Casimir inequalities for the spin-(2, 2, ½, ½) Heisenberg polyacene strip

Each cell n ∈ ℤ has spins aₙ, bₙ, cₙ and dₙ of lengths 2, 2, ½ and ½ (ħ = 1), and

H = Σₙ [aₙ·cₙ + bₙ·dₙ + cₙ·aₙ₊₁ + dₙ·bₙ₊₁ + aₙ·bₙ].

Bound the ground-state energy per cell, e, in exact rationals by adding angular momenta.

Bounds and percentage ranges are rounded outwards (lower ends down, upper ends up), but a fraction's decimal after ≈ is rounded to the nearest. The gap and percentages come from the printed bounds.

Averaged over n, let x = ⟨aₙ·cₙ + bₙ·dₙ + cₙ·aₙ₊₁ + dₙ·bₙ₊₁⟩/4 and y = ⟨aₙ·bₙ⟩, so that e = 4x + y. A block here is two groups of spins, with one coupling inside each and one between them. The pairs in a group of total length A add up to [A(A + 1) − Σs(s + 1)]/2, and groups of lengths A ≥ B have a scalar product in [−B(A + 1), AB]. A block's lowest level, averaged over its images under the lattice's symmetries, is a linear inequality on the means, and a linear program combines these.

Single bonds give x ≥ −3/2 and y ≥ −6, so e ≥ −6 − 6 = −12.

Blocks of three spins:
- c₁·(a₁ + a₂) ≥ −½×(4 + 1), so x ≥ −5/4 (the last optimum had −3/2).
- a₁·(b₁ + c₁) ≥ −2×(5/2 + 1), so x + y ≥ −7 (was −15/2).
Then e = 3x + (x + y) ≥ −15/4 − 7 = −43/4 = −10.75. An optimal point is x = −5/4, y = −23/4.

Blocks of four spins:
- a₂·(c₁ + b₂ + c₂) ≥ −2×(3 + 1), so 2x + y ≥ −8 (was −33/4).
Then e = 2x + (2x + y) ≥ −5/2 − 8 = −21/2 = −10.5. An optimal point is x = −5/4, y = −11/2. Such blocks of five or six gain nothing in x and y alone.

All two-group blocks of up to six among seven consecutive spins (ordered a₁, b₁, c₁, d₁, a₂, …), with 10 unknowns, stay at −21/2.

From above, take products of blocks in which two groups at full length are coupled to their least total spin. The projection theorem gives the moments, and a bond between blocks has their product. Periods of 1 and 2 cells were searched.
- Single spins, repeated every cell: point a₁, d₁ up and b₁, c₁ down. Then x = −1 and y = −4, so e ≤ −8.
- Pairs: nothing lower was found.
- Up to five spins, repeated every two cells: couple d₁ + a₂ + d₂ (spin 3) with b₂ to total spin 1, pointing down, so that, for example, ⟨a₂·b₂⟩ = −16/3, ⟨d₁·b₂⟩ = −4/3, ⟨aᶻ₂⟩ = −4/3, ⟨dᶻ₁⟩ = −1/3 and ⟨bᶻ₂⟩ = 1; likewise c₂ + b₃ + c₃ with a₃, pointing up. Then x = (−4×4/3 − 4×4/9)/8 = −8/9 and y = −16/3, so e ≤ −80/9 ≈ −8.8889.

Numerically, weighted clusters of 8 spins certify e ≥ −10.150 (0.1 s for the best cluster tried), and a matrix-product state of bond dimension 32 certifies e ≤ −9.887 (3 s). The gap between the rational bounds −21/2 and −80/9 is 1.61, about 16% of |e| ≈ 9.887. By the numerical bounds, the rational lower bound's own error is 21 to 39% of that gap.

The matrix-product state has x = −1.147 and y = −5.300 (uncertified). Its excess over −21/2, which includes its own error, is the sum of each inequality's slack times its multiplier:

inequality | slack | multiplier | product
x ≥ −5/4 | 0.103 | 2 | 0.206
2x + y ≥ −8 | 0.406 | 1 | 0.406

These products, from the rounded means, add up to 0.612.

With coupling J on the y bonds, e = 4x + Jy. The inequalities above give:

J | optimal x, y | e ≥
0 to 2 | −5/4, −11/2 | −5 − (11/2)J
2 to 4 | −1, −6 | −4 − 6J